Counting the levels of an electron and the charges 5 and −2 under −0.32 at R = 20

An electron in ℝ³ has H = −½Δ − 5/r_A + 2/r_B in atomic units, with A and B fixed 20 apart. How many states, not counting spin, lie below E = −0.32?

Intervals for energies are rounded outwards (lower ends down, upper ends up). The percentage comes from the printed numbers.

The united atom, of charge 3, has n < 15/4 there, or 1 + 4 + 9 = 14 states. Separate atoms, each shifted by the other charge over R, have 1 + 4 + 9 + 16 + 25 = 55 on A under −21/50. The classical phase space holds 54.7. None of this is a proof.

With ξ = (r_A+r_B)/20, η = (r_B−r_A)/20 and axial angular momentum ±m, 2r_Ar_B(H + 0.32) splits into
X = −∂(ξ²−1)∂ + m²/(ξ²−1) + 64(ξ²−1) − 60ξ and Y = −∂(1−η²)∂ + m²/(1−η²) + 64(1−η²) − 140η.
Its positive prefactor keeps the number of negative directions, so each pair of eigenvalues with αᵢ + βⱼ < 0 is one level under −0.32, whose united-atom name has l = j+m and n = i+l+1. On Laguerre and Legendre series X and Y are diagonal plus squares. Dropping all squares gives αᵢ ≥ 16(2i+m+1) − m²/4 − 70.3125 and βⱼ ≥ l(l+1) − 140. Keeping the squares among the first N and L coefficients raises these floors, and setting the other coefficients to zero gives ceilings. That brackets the number of levels at each m:
N | L | m=0 | m=1 | m=2 | m=3 | m=4 | m≥5 | states | time
0 | 0 | 0–64 | 0–50 | 0–38 | 0–29 | 0–20 | 0–26 | 0–390 | 2 ms
2 | 3 | 2–52 | 2–40 | 2–29 | 1–19 | 0–12 | 0–10 | 12–272 | 10 ms
3 | 5 | 6–43 | 5–29 | 4–21 | 2–13 | 1–6 | 0–3 | 30–187 | 20 ms
4 | 7 | 10–34 | 8–21 | 5–13 | 3–7 | 1–4 | 0–1 | 44–126 | 20 ms
5 | 9 | 13–26 | 9–15 | 6–8 | 3 | 1 | 0 | 51–80 | 20 ms
6 | 12 | 14–18 | 10 | 6 | 3 | 1 | 0 | 54–58 | 30 ms
8 | 16 | 15 | 10 | 6 | 3 | 1 | 0 | 55 | 40 ms

Here are the eigenvalues, each certified to a unit in its last place, and the last β with which each α has a negative sum. All of them grow with m, so the first empty m ends the list.
m = 0: α = −47.0, −18.4, 14.5, 50.9, 90.4, 132.7, …; β = −117.6, −73.8, −32.7, 5.6, 40.8, 72.4, …. −47.0 pairs up to 40.8 (1sσ to 5gσ); −18.4 pairs up to 5.6 (2sσ to 5fσ); 14.5 pairs up to −32.7 (3sσ to 5dσ); 50.9 pairs up to −73.8 (4sσ, 5pσ); 90.4 pairs up to −117.6 (5sσ).
m = 1: α = −33.8, −2.9, 31.8, 69.8, 110.8, …; β = −94.9, −52.4, −12.7, 24.1, 57.6, …. −33.8 pairs up to 24.1 (2pπ to 5gπ); −2.9 pairs up to −12.7 (3pπ to 5fπ); 31.8 pairs up to −52.4 (4pπ, 5dπ); 69.8 pairs up to −94.9 (5pπ).
m = 2: α = −20.4, 12.5, 49.0, 88.6, …; β = −72.0, −30.8, 7.6, 42.9, …. −20.4 pairs up to 7.6 (3dδ to 5gδ); 12.5 pairs up to −30.8 (4dδ, 5fδ); 49.0 pairs up to −72.0 (5dδ).
m = 3: α = −6.9, 28.0, 66.2, …; β = −48.7, −8.8, 28.3, …. −6.9 pairs up to −8.8 (4fφ, 5gφ); 28.0 pairs up to −48.7 (5fφ).
m = 4: α = 6.7, 43.5, …; β = −25.1, 13.6, …. 6.7 pairs up to −25.1 (5gγ).
m = 5: α = 20.5, …; β = −1.0, …. No sum is negative.
That makes exactly 15 + 2×(10 + 6 + 3 + 1) = 55 states.

Compared with the united atom, 25 levels have sunk below −0.32. The last level in is 5gσ, in [−0.361, −0.360], and the first out is 6sσ, in [−0.279, −0.278]. Phase space was 0.55% too low.

At R = 10, X's last terms become 16(ξ²−1) − 30ξ, and Y's 16(1−η²) − 70η.
m = 0: α = −25.3, −12.4, 4.7, 25.0, 47.8, 73.1, …; β = −56.4, −29.8, −5.4, 16.7, 36.2, …. −25.3 pairs up to 16.7 (1sσ to 4fσ); −12.4 pairs up to −5.4 (2sσ to 4dσ); 4.7 pairs up to −5.4 (3sσ to 5dσ); 25.0 pairs up to −29.8 (4sσ, 5pσ); 47.8 pairs up to −56.4 (5sσ).
m = 1: α = −20.1, −4.8, 14.0, 35.7, 59.8, …; β = −42.4, −16.9, 6.5, 27.4, …. −20.1 pairs up to 6.5 (2pπ to 4fπ); −4.8 pairs up to −16.9 (3pπ, 4dπ); 14.0 pairs up to −16.9 (4pπ, 5dπ); 35.7 pairs up to −42.4 (5pπ).
m = 2: α = −14.6, 2.8, 23.2, 46.2, …; β = −28.0, −3.5, 18.9, …. −14.6 pairs up to −3.5 (3dδ, 4fδ); 2.8 pairs up to −3.5 (4dδ, 5fδ); 23.2 pairs up to −28.0 (5dδ).
m = 3: α = −8.9, 10.3, 32.2, …; β = −13.1, 10.5, …. −8.9 pairs up to −13.1 (4fφ); 10.3 pairs up to −13.1 (5fφ).
m = 4: α = −2.9, 17.9, …; β = 2.3, 25.3, …. −2.9 pairs up to 2.3 (5gγ).
m = 5: α = 3.2, …; β = 18.5, …. No sum is negative.
That makes exactly 13 + 2×(8 + 5 + 2 + 1) = 45 states. From R = 20, the list loses 5gφ, 5gδ, 5gπ, 5gσ, 5fπ and 5fσ.

At R = 40, X's last terms become 256(ξ²−1) − 120ξ, and Y's 256(1−η²) − 280η.
m = 0: α = −90.9, −30.3, 34.4, 102.8, 174.7, 250.0, …; β = −241.0, −164.5, −91.0, −21.0, 45.6, 108.2, …. −90.9 pairs up to 45.6 (1sσ to 5gσ); −30.3 pairs up to −21.0 (2sσ to 5fσ); 34.4 pairs up to −91.0 (3sσ to 5dσ); 102.8 pairs up to −164.5 (4sσ, 5pσ); 174.7 pairs up to −241.0 (5sσ).
m = 1: α = −61.7, 1.0, 67.7, 137.9, 211.5, …; β = −201.9, −126.9, −55.1, 13.3, 77.9, …. −61.7 pairs up to 13.3 (2pπ to 5gπ); 1.0 pairs up to −55.1 (3pπ to 5fπ); 67.7 pairs up to −126.9 (4pπ, 5dπ); 137.9 pairs up to −201.9 (5pπ).
m = 2: α = −32.3, 32.4, 100.9, 172.9, …; β = −162.6, −89.1, −19.0, 47.6, …. −32.3 pairs up to −19.0 (3dδ to 5gδ); 32.4 pairs up to −89.1 (4dδ, 5fδ); 100.9 pairs up to −162.6 (5dδ).
m = 3: α = −3.0, 63.8, 134.1, …; β = −123.1, −51.2, 17.3, …. −3.0 pairs up to −51.2 (4fφ, 5gφ); 63.8 pairs up to −123.1 (5fφ).
m = 4: α = 26.5, 95.2, …; β = −83.3, −13.0, …. 26.5 pairs up to −83.3 (5gγ).
m = 5: α = 56.0, …; β = −43.4, …. No sum is negative.
That makes exactly 15 + 2×(10 + 6 + 3 + 1) = 55 states.